A moment hierarchy for spins 3/2 on a pentagonal prism with all its sides capped

All 15 sites have spin s = 3/2. H = Σ J Sᵢ·Sⱼ over 35 bonds:
J = 1 on the path 1–2–…–5, the path 6–7–…–10, 1–5, 1–6, 1–11, 1–15, 2–7, 2–11, 2–12, 3–8, 3–12, 3–13, 4–9, 4–13, 4–14, 5–10, 5–14, 5–15, 6–10, 6–11, 6–15, 7–11, 7–12, 8–12, 8–13, 9–13, 9–14, 10–14, 10–15
It has 1.1×10⁹ states and 20 site symmetries. Enclose its ground-state energy E₀.

Bounds, including those in the coupled state's steps, are rounded outwards (lower ones down, upper ones up). Gaps and percentages come from the printed bounds.

Luttinger–Tisza. As a matrix, J + diag(μ) ⪰ 0 for μ = 2.62 on {1…10} and 1.43 on {11…15}. Then H + ½Σ μSᵢ² is a sum of squares, and E₀ ≥ −½Σ μ s(s+1) = −½(10×2.62×3.75 + 5×1.43×3.75) ≥ −62.532. With s² instead, unentangled states have ⟨H⟩ ≥ −37.519.

Or split H into solvable pieces and their symmetry images, and add up the minima. S(A) sums the spins on the sites A:
  (1/6) S₁·S(2,5,6) ≥ −(1/6)×(3/2)×(9/2 + 1) = −11/8 [10 images]
  (1/3) S(1,2,11)² ≥ (1/3)×(1/2)×(3/2) = 1/4 [10 images]
  (1/6) S(1,6,11)² ≥ (1/6)×(1/2)×(3/2) = 1/8 [10 images]
Pairs in several pieces get their full J: 2/3 + 2×1/6 = 1 on 1–2; 2×1/3 + 2×1/6 = 1 on 1–6; 2/3 + 1/3 = 1 on 1–11 (and pairs equivalent by symmetry). Subtract the squares' s(s+1) terms, 15×(15/4) = 225/4. So E₀ ≥ −10×11/8 + 10×1/4 + 10×1/8 − 225/4 = −265/4. Luttinger–Tisza's optimum would make (1/6) S(1,6,11)² ≈ 0.05, below its minimum.

From above, couple spins of sizes a and b to c (a ⊗ b → c), step by step. In a coupled state Sᵢ acts as gᵢS(A) (projection theorem), with g = 1 at first. Joining A to B adds the energy K times the product S(A)·S(B), where K = Σ J gᵢgⱼ over the bonds between them:
  Align S(1,7,10) to 9/2: g = 1/3.
  Align S(2,8,14) to 9/2: g = 1/3.
  Align S(3,5,9) to 9/2: g = 1/3.
  S(2,8,14) with S₁₂, 9/2 ⊗ 3/2 → 3: product (12 − 24.75 − 3.75)/2 = −8.25, K = 2×1×(1/3) = 2/3, energy −5.5; g scales by (24.75 − 8.25)/12 = 11/8 and −3/8.
  S(2,8,12,14) with S₁₅, 3 ⊗ 3/2 → 9/2: product (24.75 − 12 − 3.75)/2 = 4.5, K = 0, energy 0; g scales by (12 + 4.5)/24.75 = 2/3 and 1/3.
  S(3,5,9) with S₄, 9/2 ⊗ 3/2 → 3: product (12 − 24.75 − 3.75)/2 = −8.25, K = 3×1×(1/3) = 1, energy −8.25; g scales by (24.75 − 8.25)/12 = 11/8 and −3/8.
  S(3,4,5,9) with S₁₁, 3 ⊗ 3/2 → 9/2: product (24.75 − 12 − 3.75)/2 = 4.5, K = 0, energy 0; g scales by (12 + 4.5)/24.75 = 2/3 and 1/3.
  S(2,8,12,14,15) with S(3,4,5,9,11), 9/2 ⊗ 9/2 → 5: product (30 − 24.75 − 24.75)/2 = −9.75, K = 5×1×(11/36)×(11/36) + 2×1×(11/36)×(1/3) + 2×1×(−1/4)×(11/36) = 671/1296, energy < −5.048; g scales by 1/2 and 1/2.
  S(2,3,4,5,8,9,11,12,14,15) with S₁₃, 5 ⊗ 3/2 → 7/2: product (15.75 − 30 − 3.75)/2 = −9, K = 3×1×(11/72) + 1×(−1/8) = 1/3, energy −3; g scales by (30 − 9)/15.75 = 4/3 and −1/3.
  S(2,3,4,5,8,9,11…15) with S₆, 7/2 ⊗ 3/2 → 5: product (30 − 15.75 − 3.75)/2 = 5.25, K = 2×1×(2/9) = 4/9, energy 7/3; g scales by (15.75 + 5.25)/30 = 7/10 and 3/10.
  S(1,7,10) with S(2…6,8,9,11…15), 9/2 ⊗ 5 → 1/2: product (0.75 − 24.75 − 30)/2 = −27, K = 7×1×(77/540)×(1/3) + 3×1×(3/10)×(1/3) + 4×1×(7/45)×(1/3) + 1×(−7/60)×(1/3) = 649/810, energy −649/30.
So E₀ ≤ −5.5 − 8.25 − 5.048 − 3 + 7/3 − 649/30 = −41.098, with S = 1/2.

Matrix-product states of spin 3/2 keeping 10, 30, 100 and 300 multiplets (23 s) certify E₀ ≤ −43.829, −45.691, −46.433 and −46.560. From below, minimize ⟨H⟩ over moments that obey ⟨O†O⟩ ≥ 0 for O in a growing span of operators, and two commutator conditions that any ground state meets. Quadratics are Sᵢ·Sⱼ, Sᵢ×Sⱼ and the symmetric traceless tensors SᵢᵃSⱼᵇ (also with i = j). Gaps are relative to the best trial energy, −46.560:
  the identity and the 15 spins, which is Luttinger–Tisza with the best μ (10 moments, <0.1 s): E₀ ≥ −62.439, gap 34%
  + quadratics on the 35 bonds (136 moments, 0.1 s): E₀ ≥ −49.669, gap 6.7%
  + quadratics on 80 pairs within distance 2 (326 moments, 0.4 s): E₀ ≥ −48.695, gap 4.6%
  + quadratics on all 105 pairs (339 moments, 0.4 s): E₀ ≥ −48.555, gap 4.3%
  + ⟨[H, Sᵢ·Sⱼ×Sₖ]⟩ = 0 (339 moments, 0.4 s): E₀ ≥ −48.472, gap 4.1%
  + ⟨[O†, [H, O]]⟩ ≥ 0 (339 moments, 1 s): E₀ ≥ −48.211, gap 3.5%
  + Sᵢ(Sⱼ·Sₖ) and Sᵢ·Sⱼ×Sₖ on connected sites (2896 moments, 18 s): E₀ ≥ −47.348, gap 1.7%
So −3.1566 ≤ E₀/15 ≤ −3.1040. Entanglement gains at least −37.519 + 46.56 = 9.041, and the enclosure's width, 0.788, is 8.7% of that.

The quadratics gain 13.884 in reaching −48.555. That bound falls to −50.502 (14% of the gain lost) without Sᵢ·Sⱼ, falls to −58.645 (73% of the gain lost) without Sᵢ×Sⱼ and falls to −48.596 (under 1% of the gain lost) without the tensors.

Uncertified mean ⟨Sᵢ·Sⱼ⟩ in the last relaxation (trial state in brackets), for 90 of the 105 pairs:
  distance 1: −1.52 (−1.49) on 10 pairs like 1–2, −1.79 (−1.80) on 5 pairs like 1–6, −1.16 (−1.13) on 20 pairs like 1–11
  distance 2: 0.67 (0.67) on 10 pairs like 1–3, 1.71 (1.69) on 10 pairs like 1–7, −0.45 (−0.49) on 20 pairs like 1–12, 1.73 (1.72) on 5 pairs like 11–12
  distance 3: −0.40 (−0.38) on 10 pairs like 1–8
The pieces' gap of 42% arises as the trial state's unrounded correlations give (1/6) S₁·S(2,5,6) ≈ −0.80 against −1.375, (1/3) S(1,2,11)² ≈ 1.25 against 0.25 and (1/6) S(1,6,11)² ≈ 0.52 against 0.125.

With ⟨H⟩ at most the trial energy, quadratics and commutators certify that in any ground state ⟨Sᵢ·Sⱼ⟩, averaged over the 20 pairs like 1–11, is in [−1.58, −0.73], out of [−3.75, 2.25]. Likewise S(S+1) ≤ 19.4, so the total spin is at most 7/2.